Bose–Hubbard model on the square tube at filling 1

Each site of the infinite square tube (four legs, joined by a ring of rungs at every step) holds any number of bosons, n = b†b. A site has 2 leg bonds and 2 rung bonds.
H = −Σ_leg K_ij − Σ_rung K_ij + Σ u_i, with K_ij = b_i†b_j + h.c. and u = 5n(n − 1).
Bound e, the lowest energy per site at mean density ⟨n⟩ = 1.

Bounds and percentage ranges are rounded outwards (lower ends down, upper ends up). Gaps and other percentages come from the printed numbers.

Anderson's bound writes H as a sum of overlapping cluster Hamiltonians h, each at least its lowest level. Single bonds need no chemical potential here. Each h conserves N = Σ n, so small N can be diagonalized (levels at or near the minimum are rounded down, to certified floors). For the tail of large N, h is bounded by a sum of one-site floors, since ±K_ij ≤ n_i + n_j.
A leg bond has h = −K₁₂ + ¼(u₁ + u₂). On |1, 1⟩, |2, 0⟩ (symmetrized) it is [0, −2; −2, 5/2]. For N = 0…2 the lowest levels are 0, −1, −1.1085. For whole n the floor is 1.25n² − 2.25n ≥ n − 2 on each end, so h ≥ N − 4, which is at least −1 from N = 3 on.
A rung bond has the same h as a leg bond.
So e ≥ −1.1085 − 1.1085 ≥ −2.217.

For the star of bonds around a site, let h be 0.62u − 1.72n at the centre, plus the mean of 0.19u − 0.09n − K over its 2 leg neighbours, plus the mean of 0.19u − 0.09n − K over its 2 rung neighbours. For N = 0…9 the lowest levels are 0, −2.187, −2.811, −3.211, −3.421, −3.4264, −3.162, −2.658, −1.934, −0.989. For whole n the floor is 3.1n² − 6.82n ≥ n − 4.72 on the centre, 0.475n² − 1.02n ≥ n − 2.14 on each of 2 tips and 0.475n² − 1.02n ≥ n − 2.14 on each of 2 tips, so h ≥ N − 13.28, which is at least −3.28 from N = 10 on. The stars add up to H with u replaced by u − 1.9n, so e ≥ 1.9 − 3.4264 ≥ −1.527.

Trial states bound e from above. The best Gutzwiller product of one-site states that was found has probabilities P(0), P(1), … ≈ 0.169, 0.670, 0.154, 0.007, <0.001, … with |⟨b⟩| = 0.85. From its unrounded amplitudes, on-site energy 1.761 and hopping −2.888 give e ≤ −1.127. Products of clusters of 2 sites, holding 1/2 of the rung bonds, give −1.155. Matrix-product states of bond dimension 2, 4, 8 and 12 give −1.213, −1.247, −1.274 and −1.281.

In the table, a cluster's bonds first have equal weights within a class, each with its share of its ends. Then each u, n and bond gets its own weight. The chemical potential is optimized for every entry. Sectors up to the listed N are certified one by one, on symmetric states, which hold the lowest level by Perron–Frobenius. A double star is a bond and every bond that touches it. 'With all neighbours' adds every adjacent site, and all bonds among them. Gaps from the reweighted bounds to −1.281 are relative to T = 2.92, the size of the hopping energy in the matrix-product state.
clusters | sites | N ≤ | states in the largest sector | e ≥ (equal) | e ≥ (reweighted) | gap | seconds
bonds | 2, 2 | 24 | 13 | −2.217 | −2.217 | 32% | 0.1
4-rings | 4, 4 | 8 | 45 | −1.739 | −1.683 | 14% | 0.1
stars | 5 | 9 | 245 | −1.549 | −1.527 | 8.4% | 0.2
two 4-rings on one bond | 6, 6, 6 | 11 | 2184 | −1.542 | −1.506 | 7.7% | 2
double stars | 8, 8 | 17 | 58773 | −1.465 | −1.421 | 4.8% | 36
bonds with all neighbours | 8, 8 | 17 | 88605 | −1.461 | −1.417 | 4.7% | 52
sections 2 sites long | 8 | 14 | 7812 | −1.467 | −1.467 | 6.4% | 0.7

Once averaged over the lattice's symmetries, a state has the same ⟨n⟩, ⟨u⟩ and ⟨K⟩ throughout each class, and reweighting exploits that. The optimum of the equally weighted bonds with all neighbours has these uncertified averages:
part | averages | its best share of the class's u or K
α: 2 sites of degree 4 | ⟨n⟩ = 1.00, ⟨u⟩ = 1.58 | 0.33
β: 2 sites of degree 1 | ⟨n⟩ = 1.00, ⟨u⟩ = 1.22 | 0.04
γ: 4 sites of degree 2 | ⟨n⟩ = 1.00, ⟨u⟩ = 1.46 | 0.13
1 leg bond α–α | ⟨K⟩ = 1.42 | 0.26
2 leg bonds α–β | ⟨K⟩ = 1.49 | 0.21
4 rung bonds α–γ | ⟨K⟩ = 1.43 | 0.46
2 leg bonds γ–γ | ⟨K⟩ = 1.56 | 0.05
δ: 2 sites of degree 4 | ⟨n⟩ = 1.00, ⟨u⟩ = 1.57 | 0.33
ε: 4 sites of degree 2 | ⟨n⟩ = 1.00, ⟨u⟩ = 1.44 | 0.12
ζ: 2 sites of degree 2 | ⟨n⟩ = 1.00, ⟨u⟩ = 1.43 | 0.05
1 rung bond δ–δ | ⟨K⟩ = 1.43 | 0.25
4 leg bonds δ–ε | ⟨K⟩ = 1.46 | 0.48
2 rung bonds δ–ζ | ⟨K⟩ = 1.44 | 0.22
2 rung bonds ε–ε | ⟨K⟩ = 1.53 | 0.05
1 rung bond ζ–ζ | ⟨K⟩ = 1.54 | 0.02
After reweighting, ⟨u⟩ = 1.55 on sites, ⟨K⟩ = 1.49 on leg bonds and ⟨K⟩ = 1.48 on rung bonds. Leaving the weights of n, of u or of the bonds unoptimized gives −1.434, −1.454 or −1.455. With all weights free, also making equivalent sites agree on every P(n) up to n = 4 adds nothing visible. Thus −1.417 ≤ e ≤ −1.281, and the Gutzwiller bound is too high by 5.2% to 10% of T.

With the hopping scaled by s, using reweighted sections 2 sites long:
s | e ≥ | Gutzwiller e ≤ | its largest |⟨b⟩|
1/4 | −0.077 | 0.000 | 0
1/2 | −0.326 | −0.033 | 0.47
3/4 | −0.797 | −0.467 | 0.76
5/4 | −2.248 | −1.889 | 0.89
3/2 | −3.088 | −2.709 | 0.92
2 | −4.863 | −4.450 | 0.95
As e is concave in s, the true hopping energy at s = 1 is at least (−4.863 + 1.281)/1 = −3.582 and at most (−1.281 + 0.797)/0.25 = −1.936.